Ground-state bootstrap of two coupled Kerr oscillators with two-photon driving

Bosonic modes a and b have, with no cut-off on the number of quanta,
  H = a†²a² + 2a†a − (a†² + a²) + b†²b² + 2b†b − (b†² + b²) + 0.25(a†b + b†a).
Bound its lowest eigenvalue E₀ on both sides.

Bounds, including derived ones, are rounded outwards (lower ones down, upper ones up). Widths and growth factors come from the printed numbers, and keep two significant digits.

Means are taken in a ground state, averaged over (a, b) → (−a, −b), (a, b) → (b, a) and complex conjugation, so they are real. The equations of motion are
  [a, H] = 2a†a² − 2a† + 2a + 0.25b
  [b, H] = 2b†b² + 0.25a − 2b† + 2b
Stationarity, ⟨[O, H]⟩ = 0, gives
  O = a²: 4⟨a†a³⟩ + 6⟨a²⟩ − 4⟨a†a⟩ + 0.5⟨ab⟩ − 2 = 0
  O = ab: 2⟨a†a²b⟩ + 2⟨b†ab²⟩ + 0.25⟨a²⟩ + 4⟨ab⟩ − 4⟨b†a⟩ + 0.25⟨b²⟩ = 0
  O = b²: 4⟨b†b³⟩ + 0.5⟨ab⟩ + 6⟨b²⟩ − 4⟨b†b⟩ − 2 = 0
No operator lowers the ground energy, so ⟨O†[H, O]⟩ ≥ 0:
  O = a: −2⟨a†²a²⟩ + 2⟨a²⟩ − 2⟨a†a⟩ − 0.25⟨b†a⟩ ≥ 0
  O = a†: 2⟨a†²a²⟩ − 2⟨a²⟩ + 6⟨a†a⟩ + 0.25⟨b†a⟩ + 2 ≥ 0
  O = a†a: 4⟨a²⟩ − 0.25⟨b†a⟩ ≥ 0
  O = a†b: 2⟨a†²b†a²b⟩ − 2⟨a†b†²ab²⟩ − 0.25⟨a†b†a²⟩ − 2⟨b†a²b⟩ + 2⟨a†ab²⟩ + 4⟨a†b†ab⟩ + 0.25⟨b†²ab⟩ − 2⟨b†²b²⟩ − 0.25⟨b†a⟩ + 2⟨b²⟩ ≥ 0

For a short certificate, H equals −0.75 + Σ v†Gv, where the positive pivots of G's Gaussian elimination show that it is a sum of squares:
  v = (b², a², 1), G = [1, 0, −0.4; 0, 1, −0.4; −0.4, −0.4, 0.33], pivots ≈ 1.0, 1.0, 0.010
    v†Gv = a†²a² + b†²b² − 0.4(a†² + a²) − 0.4(b†² + b²) + 0.33
  v = (b, a, b†, a†), G = [1.79, 0.28, −0.6, 0; 0.28, 1.79, 0, −0.6; −0.6, 0, 0.21, −0.03; 0, −0.6, −0.03, 0.21], pivots ≈ 1.8, 1.7, 0.0038, 0.0025
    v†Gv = −0.6(a†² + a²) + 2a†a + 0.25(a†b + b†a) − 0.6(b†² + b²) + 2b†b + 0.42
So E₀ ≥ −0.75.

By themselves, squares O†O with O above degree 2 add nothing, since their leading terms can't cancel. They count in the rows that impose both ⟨O†O⟩ ≥ 0 and ⟨O†[H, O]⟩ ≥ 0. The table has the least and greatest ⟨H⟩ that the constraints allow, for all O up to a degree, from exactly checked semidefinite duals. The width between them is relative to 0.676, the best upper bound's gain over the best coherent state, whose energy is about −0.031.

constraints | free moments | lower | upper | width | seconds
squares only | 15 | −0.732 | none | — | 0.04
both, degree 2 | 21 | −0.732 | −0.605 | 0.19 | 0.1
both, degree 3 | 44 | −0.7068859 | −0.70677 | 1.7×10⁻⁴ | 0.3
both, degree 4 | 78 | −0.706881670 | −0.706881667 | 4.4×10⁻⁹ | 1

A trial state with 30 oscillator states a mode gives E₀ ≤ −0.706881668. With constraints left out at degree 3, each bound's distance from the opposite end of the best interval, [−0.706881670, −0.706881668], grows by the factor in brackets:

restriction | lower | upper
O above degree 2 only annihilates | −0.724 (×4000) | −0.607 (×890)
O above degree 2 has at most one creation operator | −0.706915 (×7.9) | −0.613 (×840)
no O above degree 2 mixes modes | −0.70701 (×30) | −0.7057 (×11)
⟨O†[H, O]⟩ ≥ 0 only to degree 2, stationarity kept | −0.7068859 (×1.0) | −0.614 (×830)
⟨O†O⟩ only to degree 2 | −0.724 (×4000) | −0.7054 (×13)

With ⟨H⟩ at most the trial state's energy, the constraints bound other means, beside uncertified values.

mean of | certified at degree 3 | an optimum with squares only
a†a | [0.12800, 0.12803] | 0.14
a†²a² | [0.14174, 0.14176] | 0.16
a†² + a² | [0.74140, 0.74145] | 0.79
a†b + b†a | [−0.07846, −0.07835] | −0.098
a†b† + ab | [−0.12960, −0.12946] | −0.16
a†b†ab | [0.01957, 0.01969] | 0.047

The best coherent state, rounded to a = 0.4 and b = −0.4, gives E₀ ≤ −0.028. On the Fock states |0, 0⟩, |0, 2⟩, |1, 1⟩, |2, 0⟩, |2, 2⟩,
  H = [0, −√2, 0, −√2, 0; −√2, 6, 0.25√2, 0, −√2; 0, 0.25√2, 4, 0.25√2, 0; −√2, 0, 0.25√2, 6, −√2; 0, −√2, 0, −√2, 12],
and the vector (1, 0.23, −0.03, 0.23, 0.05) gives E₀ ≤ −0.637. The ratio ⟨a†²a²⟩/⟨a†a⟩² is in [8.6470, 8.6524], so the quanta are bunched. The variance of i(a† − a) is in [0.5145, 0.5147], below the vacuum's 1. The covariance of a†a and b†b is positive, in [0.00317, 0.00331].